A particle in a floor plan of nine rectangles

· · A B ·
· C D E F
G H I · ·

The columns are 4, 1, 4, 1 and 4 wide, and the rows, from the top, 1, 1 and 2 high. Bound the lowest eigenvalue λ of the continuum −∇² in the lettered region, with ψ = 0 on its walls. How much does λ rise when one rectangle is removed?

Bounds, including those on each rise, are rounded outwards (lower ones down, upper ones up). Gaps and rises come from the printed bounds.

Enlarging the region lowers λ, so the enclosing 14×4 box gives λ ≥ π²(1/196 + 1/16) ≥ 0.6672. Rounding it into a disc of the same area 33 also lowers it (Faber–Krahn), so λ ≥ 2.4048²π/33 ≥ 0.5505. Along a wall-to-wall chord of length ℓ, the kinetic energy is at least π²/ℓ² per unit probability. Summed over the axis-parallel chords through a point, 1/ℓ² is 1/100 + 1/16 = 29/400 in D; 1/81 + 1/16 = 97/1296 in I; 1/25 + 1/16 = 41/400 in A; 1/100 + 1/9 = 109/900 in C; 1/81 + 1/9 = 10/81 in H; 1/100 + 1/4 = 13/50 in E; and no less in B, F and G. So λ ≥ 29π²/400 ≥ 0.7155.

The inscribed 4×4 rectangle ADI gives λ ≤ π²/8 ≤ 1.234. A better trial state mixes the normalized ground states of three rectangles, each extended by zero: u₁ on ADI (4×4, level 1.234), u₂ on CDHI (5×3, level 1.492) and u₃ on ABDE (5×2, level 2.863). Where they overlap, (∫uᵢuⱼ, ∫∇uᵢ·∇uⱼ) is (0.828, 0.839) for u₁u₂; (0.558, 0.565) for u₁u₃; (0.155, −0.508) for u₂u₃. These are rounded to the safe side, and ψ = 9u₁ + 10u₂ + 4u₃ has ∫ψ² ≥ 398.616 and ∫|∇ψ|² ≤ 446.022, so λ ≤ 1.119.

Hersch's method gives each shared edge its own number p, and adds p∫ψ² over that edge to the energy on one side and −p∫ψ² on the other, which changes nothing in total. Each rectangle then separates into intervals with these Robin coefficients at their ends (∞ at walls), and λ is at least the lowest rectangle's level. The table gives each interval's two coefficients and its ground state, with rounded constants and coordinates measured within the rectangle, and adds up the exact levels, each rounded down.

rectangle | x ends: ground state | y ends: ground state | level ≥
A | (∞, 1): sin(0.643x) | (−0.8, ∞): sin(0.759(1−y)) | 0.412 + 0.576 = 0.988
B | (−1, ∞): (1−x) | (−0.6, ∞): sin(1.05(1−y)) | 1.108
C | (∞, −1): x | (−0.6, ∞): sin(1.05(1−y)) | 1.108
D | (1, 1.6): sin(0.570(4−x) + 0.34) | (0, 0.8): cos(0.791y) | 0.325 + 0.625 = 0.950
E | (−1.6, 2.9): sinh(1.56(1−x) + 0.60) | (∞, 0.6): sin(1.88y) | −2.427 + 3.533 = 1.106
F | (−2.9, ∞): sinh(2.90(4−x)) | (∞, ∞): sin(πy) | −8.410 + 9.869 = 1.459
G | (∞, −1.2): sinh(1.20x) | (∞, ∞): sin(πy/2) | −1.440 + 2.467 = 1.027
H | (1.2, −0.6): sinh(0.316x + 0.27) | (∞, 0.6): sin(1.05y) | −0.101 + 1.093 = 0.992
I | (0.6, ∞): sin(0.591(4−x)) | (∞, 0): sin(πy/4) | 0.349 + 0.616 = 0.965

Hence λ ≥ 0.950, set by D. Subdividing tightens this. Each row below uses the optimal p on its grid for the lower bound, and Rayleigh–Ritz with piecewise biquadratic functions for the upper one. Graded parts grow as 1:3:5:… from both ends.

parts per side | numbers p | functions | lower | upper | gap/upper | time
1 | 10 | 21 | 0.966 | 1.047 | 7.7% | 8 ms
2 equal | 56 | 113 | 0.989 | 1.029 | 3.9% | 20 ms
4 equal | 256 | 513 | 1.004 | 1.024 | 2.0% | 40 ms
8 equal | 1088 | 2177 | 1.0122 | 1.0212 | 0.88% | 0.1 s
8 graded | 1088 | 2177 | 1.0161 | 1.0202 | 0.40% | 0.2 s
16 graded | 4480 | 8961 | 1.0187 | 1.0200 | 0.13% | 0.5 s

The certificate's 0.950 closes 77% of the gap between the chords' 0.7155 and the upper bound 1.0200.

Removing a rectangle can only raise λ. The same method encloses the new level, here for six of the rectangles, favouring the well-occupied ones, beside the (uncertified) probability that each held before. Rises are measured from [1.0187, 1.0200].

removed | probability | lower | upper | rise
A | 7.9% | 1.425 | 1.427 | 39% to 41%
B | 0.1% | 1.035 | 1.038 | 1.4% to 1.9%
D, which cuts off ABEF | 38% | 2.479 | 2.483 | 143% to 144%
G | 0.4% | 1.040 | 1.042 | 1.9% to 2.3%
H, which cuts off G | 3.5% | 1.158 | 1.161 | 13% to 14%
I | 49% | 2.831 | 2.833 | 177% to 179%